Frustrated array of π junctions on the hyperkagome lattice: moment bootstrap

On the infinite hyperkagome lattice (corner-sharing triangles in three dimensions), each site has a phase θ and an integer charge n = −i∂/∂θ. A site has 4 neighbours. With θ_ij = θ_i − θ_j,
H = ½ Σ n_i² + 2 Σ_⟨ij⟩ cos θ_ij.
Bound the ground-state energy per site, e.

Bounds and proved ranges are rounded outwards (lower ends down, upper ends up). Gaps come from the rounded bounds.

A first lower bound is an uncertainty relation. Let C + iS = −2 Σ_j exp i(θ − θ_j) around a site, so that C² + S² ≤ 64. For A = n − i(1/4)S, A†A ≥ 0 reads n² ≥ ¼C − (1/16)S². A site's energy is at least ½n² − ½C ≥ (1/32)C² − (3/8)C − 2, so e ≥ −25/8.

Trial states give the upper bounds −1.064 from a mean-field product with |⟨exp iθ⟩| = 0.86; −1.088 from a product of clusters of 4 sites.

The bootstrap works with the moments of a large periodic lattice's ground state, which stays a ground state when averaged over the space group, complex conjugation, the global phase and (θ, n) → (−θ, −n). Let 1 be a neighbour of site 0, with a prime for another such neighbour, and average over the choices. Products are Weyl-ordered. Then
e = ½⟨n²⟩ + 4⟨cos(θ₀ − θ₁)⟩.
Minimizing this under constraints that the ground state obeys gives a lower bound. For any operators O, the matrix ⟨O†O′⟩ is positive (positivity), and ⟨[H, O]⟩ = 0 (stationarity). As no O can lower the energy, the matrix G(O, O′) = ½⟨O†[H, O′] + O′†[H, O]⟩ is positive too (stability). For example,
⟨[H, n₀ exp i(θ₀ − θ₁)]⟩ = 1 + 3⟨cos(θ₁ − θ₁′)⟩ − ⟨n₀n₁ cos(θ₀ − θ₁)⟩ + ⟨n₀² cos(θ₀ − θ₁)⟩ − ⟨cos(2θ₀ − 2θ₁)⟩ − 3⟨cos(2θ₀ − θ₁ − θ₁′)⟩ = 0
G(n, n) = −4⟨cos(θ₀ − θ₁)⟩
G(exp(iθ), exp(iθ)) = 1/2
G(n exp(iθ), n exp(iθ)) = 1/8 + (3/2)⟨n²⟩ − 4⟨cos(θ₀ − θ₁)⟩
G(exp(iθ), n exp(iθ)) = 1/4 + ⟨n²⟩

The first rung is positivity for the operators 1, n₀, and n_j and exp ±iθ_0j for the 4 neighbours j of site 0. Later rungs add stationarity and stability, which grow with the moments in use, and these groups of operators (not counting any that the first rung has):
phases (29 operators): exp iθ within three steps
far (28 operators): n and exp iθ_ij on bonds with an end within one step
two-step (28 operators): exp iθ_ik for two-step paths ijk that contain site 0
doubles (44 operators): exp 2iθ_ij on bonds at site 0, and exp ±i(θ_ji + θ_jk) for paths ijk that contain site 0
kicks (26 operators): exp iθ_i times 1, n_i, n_j or exp iθ_ij on the same bonds
currents (16 operators): n_i exp ±iθ_ij there
Each dual certificate is checked in interval arithmetic. Its residual is controlled by a priori bounds from ⟨n²⟩ ≤ 8.1, which holds because e is at most the energy of n = 0.

Each row keeps the earlier constraints. Where there was a choice, the first column shows the gap that each candidate would leave, and the best was taken. Gaps to −1.088 are relative to the best trial state's gain over the state n = 0, which is 1.088.
gap if added | added | moments | largest matrix | e ≥ | gap | seconds (other candidates excluded)
– | first rung | 11 | 14 | −1.448 | 33% | 0.01
phases 33%, far 31%, two-step 27%, doubles 18%, kicks 23%, currents 23%, stationarity 33%, stability 33% | doubles | 114 | 58 | −1.288 | 18% | 0.05
phases 18%, far 15%, two-step 15%, kicks 17%, currents 13%, stationarity 18%, stability 18% | currents | 139 | 74 | −1.233 | 13% | 0.07
phases 13%, far 12%, two-step 12%, kicks 13%, stationarity 13%, stability 13% | far | 226 | 102 | −1.215 | 12% | 0.2
phases 12%, two-step 11%, kicks 12%, stationarity 11%, stability 11% | stability | 531 | 102 | −1.206 | 11% | 0.7
phases 11%, two-step 10%, kicks 11%, stationarity 10% | stationarity | 531 | 102 | −1.199 | 10% | 0.6
phases 10%, two-step 9.8%, kicks 10% | two-step | 642 | 126 | −1.195 | 9.8% | 1
phases 9.8%, kicks 9.8% | phases | 664 | 126 | −1.195 | 9.8% | 1
– | kicks | 841 | 126 | −1.195 | 9.8% | 1
The last rung has 85 stationarity equations. Its gap is 12% without doubles, 12% without currents, 11% without far, 11% without stability, 10% without stationarity, 10% without two-step and still 9.8% without kicks or without phases.

Some optimal moments of the first and last rungs follow. They are uncertified, and quantities at an optimum use their unrounded values. Extremizing a moment on the last rung, with the energy held below the best trial state's, proves a range for it. A dash marks a first-rung moment that isn't in e.
moment | first rung | last rung | proved range
⟨n²⟩ | 0.48 | 0.67 | 0.48 to 0.93
⟨cos(θ₀ − θ₁)⟩ | −0.421 | −0.383 | −0.397 to −0.332
⟨n₀n₁⟩ | – | −0.14 | −0.26 to 0.07
⟨cos(2θ₀ − 2θ₁)⟩ | – | −0.14 | −0.21 to 0.14
At the last optimum, G(exp(iθ), n exp(iθ))² ≤ G(exp(iθ), exp(iθ)) G(n exp(iθ), n exp(iθ)) reads 0.924² ≤ 0.500 × 2.67. In all, −1.195 ≤ e ≤ −1.088. Fitted to the last rung's moments, the operator A ≈ n₀ + 0.78i Σ_j sin θ_0j + 0.11i Σ_j sin 2θ_0j has ⟨A†A⟩ = 0.0094 before rounding, against 0.67 for its first term alone, so its square is a nearly tight constraint.

With doubles, currents, far, stability and stationarity added, at other Josephson couplings:
factor | e ≥ | trial state's e | ⟨n²⟩
1/4 | −0.177 | −0.098 | 0.08 to 0.46
1/2 | −0.49 | −0.38 | 0.22 to 0.70
2 | −2.80 | −2.68 | 0.85 to 1.44
4 | −6.25 | −6.08 | 1.43 to 2.07